Ground-state bootstrap of three coupled Kerr oscillators

Bosonic modes a, b and c have, with no cut-off on the number of quanta,
  H = a†²a² + 2a†a + b†²b² + 2b†b + c†²c² + 2c†c − 2(a†b + b†a) − 2(b†c + c†b).
Bound its lowest eigenvalue E₀ on both sides.

Bounds, including derived ones, are rounded outwards (lower ones down, upper ones up). Widths and growth factors come from the printed numbers.

H conserves a†a + b†b + c†c. Means are taken in a ground state, averaged over all phase rotations that fix H, (a, c) → (c, a) and complex conjugation, so they are real. The equations of motion are
  [a, H] = 2a†a² + 2a − 2b
  [b, H] = 2b†b² − 2a + 2b − 2c
  [c, H] = 2c†c² − 2b + 2c
Stationarity, ⟨[O, H]⟩ = 0, gives
  O = a†b: −2⟨a†b†a²⟩ + 2⟨b†²ab⟩ − 2⟨a†a⟩ − 2⟨c†a⟩ + 2⟨b†b⟩ = 0
  O = c†b: 2⟨b†c†b²⟩ − 2⟨c†²bc⟩ − 2⟨c†a⟩ + 2⟨b†b⟩ − 2⟨c†c⟩ = 0
No operator lowers the ground energy, so ⟨O†[H, O]⟩ ≥ 0:
  O = a: −2⟨a†²a²⟩ − 2⟨a†a⟩ + 2⟨b†a⟩ ≥ 0
  O = a†: 2⟨a†²a²⟩ + 6⟨a†a⟩ − 2⟨b†a⟩ + 2 ≥ 0
  O = b: −2⟨b†²b²⟩ + 2⟨b†a⟩ − 2⟨b†b⟩ + 2⟨c†b⟩ ≥ 0
  O = b†: 2⟨b†²b²⟩ − 2⟨b†a⟩ + 6⟨b†b⟩ − 2⟨c†b⟩ + 2 ≥ 0
  O = a†a: 2⟨b†a⟩ ≥ 0
  O = a†b: 2⟨a†²b†a²b⟩ − 2⟨a†b†²ab²⟩ + 2⟨a†b†a²⟩ + 4⟨a†b†ab⟩ + 2⟨a†c†ab⟩ − 2⟨b†²ab⟩ − 2⟨b†²b²⟩ + 2⟨b†a⟩ + 2⟨c†b⟩ ≥ 0

For a short certificate, H equals −1.24 + Σ v†Gv, where the positive pivots of G's Gaussian elimination show that it is a sum of squares:
  v = (c†c, c†b, b†c, b†b, b†a, a†b, a†a, 1), G = [1, −0.498, 0.498, −0.624, 0.036, −0.036, 0, 0.0035; −0.498, 0.465, 0, 0.386, 0, 0.189, −0.036, −0.473; 0.498, 0, 0.783, −0.386, −0.189, 0, 0.036, −0.34; −0.624, 0.386, −0.386, 1, −0.386, 0.386, −0.624, −0.1955; 0.036, 0, −0.189, −0.386, 0.783, 0, 0.498, −0.339; −0.036, 0.189, 0, 0.386, 0, 0.465, −0.498, −0.474; 0, −0.036, 0.036, −0.624, 0.498, −0.498, 1, 0.0035; 0.0035, −0.473, −0.34, −0.1955, −0.339, −0.474, 0.0035, 1.24], pivots ≈ 1.0, 0.22, 0.25, 0.48, 0.022, 0.086, 0.0097, 0.015
    v†Gv = a†²a² + b†²b² + c†²c² + 1.79a†a − 1.697(a†b + b†a) − 0.189(a†c + c†a) + 1.539b†b − 1.697(b†c + c†b) + 1.79c†c + 1.24
  v = (c, b, a), G = [0.21, −0.303, 0.189; −0.303, 0.461, −0.303; 0.189, −0.303, 0.21], pivots ≈ 0.21, 0.024, 0.0013
    v†Gv = 0.21a†a − 0.303(a†b + b†a) + 0.189(a†c + c†a) + 0.461b†b − 0.303(b†c + c†b) + 0.21c†c
So E₀ ≥ −1.24.

By themselves, squares O†O with O above degree 2 add nothing, since their leading terms can't cancel. They count in the rows that impose both ⟨O†O⟩ ≥ 0 and ⟨O†[H, O]⟩ ≥ 0. The table has the least and greatest ⟨H⟩ that the constraints allow, for all O up to a degree, from exactly checked semidefinite duals. The width between them is relative to 0.546, the best upper bound's gain over the best coherent state, whose energy is about −0.470.

constraints | free moments | lower | upper | width | seconds
squares only | 17 | −1.125 | none | — | 0.1
both, degree 2 | 32 | −1.074 | −0.203 | 1.6 | 0.2
both, degree 3 | 76 | −1.015805543 | −0.938 | 0.14 | 1
both, degree 4 | 147 | −1.015805543 | −1.015805542 | 1.8×10⁻⁹ | 15

A trial state with 18 oscillator states a mode gives E₀ ≤ −1.015805542. With constraints left out at degree 3, and a looser tolerance that alone can cost up to 6×10⁻⁹, each bound's distance from the opposite end of the best interval, [−1.015805543, −1.015805542], grows by the factor in brackets:

restriction | lower | upper
O above degree 2 only annihilates | −1.0179 (×2.1×10⁶) | −0.220 (×10)
O above degree 2 has at most one creation operator | −1.015805543 (×1.0) | −0.231 (×10)
no O above degree 2 mixes modes | −1.058 (×4.2×10⁷) | −0.291 (×9.3)
⟨O†[H, O]⟩ ≥ 0 only to degree 2, stationarity kept | −1.015805544 (×2.0) | −0.231 (×10)
⟨O†O⟩ only to degree 2 | −1.054 (×3.8×10⁷) | −0.903 (×1.4)

With ⟨H⟩ at most the trial state's energy, the constraints bound other means, beside uncertified values.

mean of | certified at degree 3 | an optimum with squares only
a†a | [0.54304, 0.54305] | 0.50
b†b | [0.91390, 0.91391] | 0.86
a†²a² | [0.09001, 0.09002] | 0.063
a†b + b†a | [1.38897, 1.38898] | 1.31
a†b†ab | [0.27691, 0.27692] | 0.30

The best coherent state, rounded to a = 0.6, b = 0.7 and c = 0.6, gives E₀ ≤ −0.440. On the Fock states |0, 1, 1⟩, |0, 2, 0⟩, |1, 0, 1⟩, |1, 1, 0⟩, |2, 0, 0⟩,
  H = [4, −2√2, −2, 0, 0; −2√2, 6, 0, −2√2, 0; −2, 0, 4, −2, 0; 0, −2√2, −2, 4, −2√2; 0, 0, 0, −2√2, 6],
and the vector (0.75, 0.73, 0.74, 1, 0.42) gives E₀ ≤ −0.73. The ratio ⟨a†²a²⟩/⟨a†a⟩² is in [0.3052, 0.3053], so the number distribution is narrower than Poisson's. The covariance of a†a and b†b is negative, in [−0.21939, −0.21936].